Free energy of the spin-½ transverse-field Ising antiferromagnet on the dice lattice at T = 4

The infinite dice lattice has sites A, B and C in each cell (x,y). The bonds are A–B, A–B(−1,0), A–B(0,−1), B–C, B–C(−1,0), B–C(0,−1) and their translates, where a bare letter means cell 0. Each site has Pauli matrices X, Y, Z, and H is the sum of XᵢXⱼ over bonds and −4 Zᵢ over sites. Bound f = −T ln tr e^(−H/T) per site.

Bounds are rounded outwards (lower ones down, upper ones up). Gaps and their scale Δ come from the printed numbers, and Δ is rounded up.

Cover the lattice with copies of a tile of N sites. The product of their Gibbs states gives Nf ≤ −T ln tr e^(−H_tile/T) + ⟨cut bonds⟩ (Gibbs–Bogoliubov). For a lower bound, put bonds related by H's symmetries in one class, and divide each coupling in the tile by the share of its class that the tiles keep. H is then the mean of that tiling's symmetric images, and as f is concave in H, Nf is at least the scaled tile's free energy.

The tile 1 = A, 2 = B, 3 = C has these levels.
even number of ↓: on ↑↑↑, ↑↓↓, ↓↑↓, ↓↓↑, [−12, 1, 0, 1; 1, 4, 1, 0; 0, 1, 4, 1; 1, 0, 1, 4] gives −12.125, 2.652, 4, 5.473
odd number of ↓: on ↑↑↓, ↑↓↑, ↓↑↑, ↓↓↓, [−4, 1, 0, 1; 1, −4, 1, 0; 0, 1, −4, 1; 1, 0, 1, 12] gives −5.473, −4, −2.652, 12.125
With them unrounded, the trace is e^(3.03) + e^(1.37) + e^(1) + e^(0.66) + e^(−0.66) + … ≈ 30.4962, and the cut bonds average zero, so f ≤ −4.5568. Scaling 1–2, 2–3 by 3 makes the trace e^(3.2800) + e^(2.175) + e^(1) + e^(0.11) + e^(−0.11) + … ≈ 40.627, so f ≥ −4.9393.

These are the bounds from the most compact tiles found, with times that leave out that search.
N | bonds kept | f ≥ | f ≤ | time
3 | 2 of 6 | −4.9393 | −4.5568 | 0.01 s
6 | 6 of 12 | −4.8159 | −4.5824 | 0.01 s
9 | 11 of 18 | −4.7639 | −4.5999 | 0.1 s

Now order the sites by y, then x, then letter. Give each a shield, a few earlier sites, and let h be its bonds to earlier sites plus its field. By strong subadditivity, f is at least the mean over sites of ⟨h⟩ − T[S(site and shield) − S(shield)]. Each term alone is at least −T ln λmax(R), where R is e^(−h/T) traced over the site.
A has the earlier neighbours B(−1,0), B(0,−1), and R has eigenvalues 3.086 (×2), 3.386 (×2). Its shield then grows by C(−1,0), C(0,−1).
B has the earlier neighbours A, C(−1,0), C(0,−1), and R has eigenvalues 3.160 (×6), 3.777 (×2). Its shield then grows by B(1,−1).
C has the earlier neighbour B, and R = 3.160. Its shield then grows by C(1,−1), B(2,−1), B(1,−1).
So −(4/3) ln(3.386 × 3.777 × 3.160) gives f ≥ −4.94. The Markov entropy decomposition instead minimizes that mean over density matrices that agree wherever their images under H's symmetries overlap, with shields grown to k sites. Its gap to the best tiling's f ≤ −4.5999 is given relative to Δ = 1.90, the most that the best lower bound lets f lie below −T ln 2.
k | unknown averages | f ≥ | gap/Δ | time
1 | 49 | −4.7578 | 8.3% | 0.1 s
2 | 59 | −4.7282 | 6.8% | 0.1 s
3 | 142 | −4.6966 | 5.1% | 0.2 s
4 | 487 | −4.6649 | 3.4% | 1 s

These are some uncertified averages in the density matrices that attain those bounds, with a dash where none of them holds the sites.
average | k = 1 | k = 2 | k = 4
⟨XX⟩ on A, B | −0.260 | −0.237 | −0.168
⟨Z⟩ on A | 0.707 | 0.720 | 0.736
⟨Z⟩ on B | 0.672 | 0.674 | 0.712
⟨XX⟩ on B(−1,0), B(0,−1) | 0.608 | 0.606 | 0.081
⟨XX⟩ on A, C(−1,0) | 0.536 | 0.413 | 0.065
⟨XX⟩ on C(−1,0), C(0,−1) | 0.536 | 0.192 | 0.043
⟨XX⟩ on B, C(1,−1) | – | −0.554 | −0.045

With translations as the only lattice symmetry, k = 3 gives −4.7268. For comparison, the high-temperature series −T ln 2 − 9T⁻¹ + (187/6)T⁻³ is no bound. It is set beside the bounds on f here.
T | k = 3 ≥ | tiles ≤ | series
16 | −11.658 | −11.621 | −11.645
8 | −6.637 | −6.571 | −6.609
4 | −4.697 | −4.599 | −4.536
2 | −4.227 | −4.124 | −1.990
1 | −4.192 | −4.080 | 21.474